Twelve spin-polarized electrons on Haldane's sphere at 2l = 20 with gate-screened repulsion

N = 12 spin-polarized electrons share the 21 orbitals of one Landau level on a sphere, a finite shell with l = 10. That is one flux quantum below the value 2l = 2 N − 3 of the Moore–Read ν = 1/2 state. With n_m the number of pairs of angular momentum 2l − m (m odd), and Haldane's pseudopotentials V_m as coefficients,
H = 0.1471 n₁ + 0.0478 n₃ + 0.0262 n₅ + 0.0178 n₇ + 0.0136 n₉ + 0.0112 n₁₁ + 0.0097 n₁₃ + 0.0088 n₁₅ + 0.0082 n₁₇ + 0.008 n₁₉.
These are the rounded values for 1/r − 1/√(r² + 4) (in units of e²/εℓ) in the n = 0 Landau level, with r the chord in magnetic lengths ℓ and radius √10. There is no neutralizing background. Bound the ground-state energy E.

Bounds are rounded outwards (lower ones down, upper ones up), and the certificate's constant down. Gaps come from the printed numbers, and the shares of the excess are rounded to sum to 100%.

The 10 numbers n_m ≥ 0 sum to 66. Spread evenly over the pair states they give 3.002, the mean energy of all 293,930 states. The occupations 100011111100000111110 of the L_z orbitals give E ≤ 2.656. An unrestricted determinant (0.2 s) gives E ≤ 2.597. The best vector in 8,150 occupation states (1 s) gives E ≤ 2.488. Gaps to the best upper bound are given as shares of the 0.514 gained below that mean.

Minimizing ⟨H⟩ over mean n_m, under conditions that every state obeys, bounds E from below. The rank-k density multipole has the square G_k = 12 + 2 Σ R_k(m) n_m ≥ 0, where the 6j symbol in R_k(m) = 21(−1)^m{10 10 20−m; 10 10 k} makes it a polynomial in x = (20 − m)(21 − m)/220 − 1: R₁ = x, R₂ = (660 x² + 3 x − 220)/437. The nine holes form h_m = n_m − (1/7) w_m ≥ 0 pairs in a channel of w_m states, so n₁ ≥ 39/7, n₃ ≥ 5, n₅ ≥ 31/7 and so on.
With G₁ alone, the minimum 1.346 has n₅ = 594/29 and n₇ ≈ 45.52, where R₁ ≈ 0.091, −0.173 and G₁ = 0. Dually, with rounded multipliers, every V_m ≥ 0.0233 + 0.0319 R₁, and Σ R_k n_m ≥ −6, so E ≥ 66·0.0233 − 6·0.0319 ≥ 1.346.
With G₁ and G₂ alone, the minimum 1.795 has n₃ = 615/38, n₅ = 582/17 and n₁₉ ≈ 15.58, where R₂ ≈ −0.270, −0.490, 0.973 and G₁ = G₂ = 0. Dually, again with rounded multipliers, every V_m ≥ 0.0343 + 0.0526 R₁ + 0.0264 R₂, so E ≥ 66·0.0343 − 6·0.0790 ≥ 1.789.
With G₁, …, G₃ alone, the minimum 2.037 has n₁ ≈ 0.383, n₃ ≈ 34.39, n₁₁ ≈ 23.03 and n₁₃ = 418/51, where R₃ ≈ −0.113, −0.449, 0.379, 0.092 and G₁ = G₂ = G₃ = 0.
With G₁, …, G₄ alone, the minimum 2.208 has n₁ ≈ 3.02, n₃ ≈ 28.22, n₉ ≈ 18.54, n₁₁ ≈ 10.67 and n₁₉ ≈ 5.55, where R₄ ≈ −0.383, −0.134, −0.098, −0.402, 0.909 and G₁ = G₂ = G₃ = G₄ = 0.
Each row gives the bound, and the multipole that its minimum violates most, both from unrounded n_m.
conditions | E ≥ | gap | worst multipole | time
G_k, k ≤ 1 | 1.346 | 222% | G₂ = −50 | <1 ms
G_k, k ≤ 2 | 1.795 | 135% | G₃ = −42 | <1 ms
G_k, k ≤ 3 | 2.037 | 88% | G₄ = −22 | <1 ms
G_k, k ≤ 4 | 2.208 | 54% | G₁₁ = −10 | <1 ms
G_k, k ≤ 5 | 2.208 | 54% | G₁₁ = −10 | <1 ms
G_k, k ≤ 6 | 2.208 | 54% | G₁₁ = −10 | 1 ms
G_k, k ≤ 8 | 2.208 | 54% | G₁₁ = −10 | 1 ms
G_k, k ≤ 10 | 2.236 | 49% | G₁₁ = −8.2 | 2 ms
G_k, k ≤ 12 | 2.273 | 42% | all ≥ 0 | 2 ms
all G_k, holes | 2.335 | 30% | all ≥ 0 | 7 ms
Onsager's choice, subtracting the potential's own multipole expansion, gives 0.889 (gap 311%).

A rounded certificate for the full linear program subtracts
0.02862 G₁ + 0.01745 G₂ + 0.00561 G₃ + 0.00028 G₁₂ + 0.0563 h₁ + 0.00095 h₇ + 0.00091 h₉ + 0.001 h₁₇ + 0.00126 h₁₉
from H, leaving the constant −0.30166 and pair energies ≥ 0.03994. So E ≥ 66·0.03994 − 0.30166 ≥ 2.334. The best trial state's excess of 0.154 over that sits, by unrounded values, in h₁ (64%), G₂ (11%), G₃ (11%) and G₁ (7%), with the other 7% in smaller terms. The unrounded certificate, which isn't printed, proves the stronger 2.335.

For cubic O, O†O + OO† has no three-body part, so it constrains the n_m too. Its positivity for O = a†a†a† (T1: 25 blocks up to 4×4, 30 ms) gives 2.347 (gap 27%). Adding O = a†a†a (T2: 29 blocks up to 10×10, 0.1 s) gives 2.425 (gap 12%). In all, 2.425 ≤ E ≤ 2.488, with the lower bound from the run with T2, whose own certificate isn't printed.

The mean n_m at each optimum, and the structure factor from all the unrounded n_m (uncertified):
m | x | spread evenly | linear program | + T1, T2 | best trial
1 | 0.73 | 12.26 | 5.57 | 6.59 | 7.32
3 | 0.39 | 11.00 | 16.95 | 16.43 | 15.34
5 | 0.09 | 9.74 | 14.06 | 10.41 | 10.00
7 | −0.17 | 8.49 | 3.86 | 6.48 | 7.51
9 | −0.40 | 7.23 | 3.29 | 6.60 | 7.40
11 | −0.59 | 5.97 | 8.64 | 7.11 | 6.71
13 | −0.75 | 4.71 | 8.80 | 6.05 | 5.13
15 | −0.86 | 3.46 | 3.40 | 3.89 | 3.50
17 | −0.95 | 2.20 | 1.00 | 1.86 | 2.15
19 | −0.99 | 0.94 | 0.43 | 0.58 | 0.94
G_k/12 for k = 1, …, 12, linear program: 0, 0, 0, 0.22, 2.25, 0.91, 0.32, 0.86, 0.40, 0.27, 0.13, 0.
+ T1, T2: 0.00, 0.06, 0.17, 0.40, 1.47, 1.07, 0.72, 0.49, 0.32, 0.22, 0.20, 0.26.
Best trial: 0.03, 0.08, 0.24, 0.55, 1.11, 1.08, 0.69, 0.48, 0.33, 0.26, 0.26, 0.32.

Adding ⟨H⟩ ≤ 2.488 and extremizing each quantity proves that every ground state has 6.56 ≤ ⟨n₁⟩ ≤ 7.74, 12.64 ≤ ⟨n₃⟩ ≤ 17.26, 5.37 ≤ ⟨G₅⟩ ≤ 20.12 and G₁ ≤ 1.33. As L(L + 1) = 110 G₁, its angular momentum is L ≤ 11, out of a possible 54.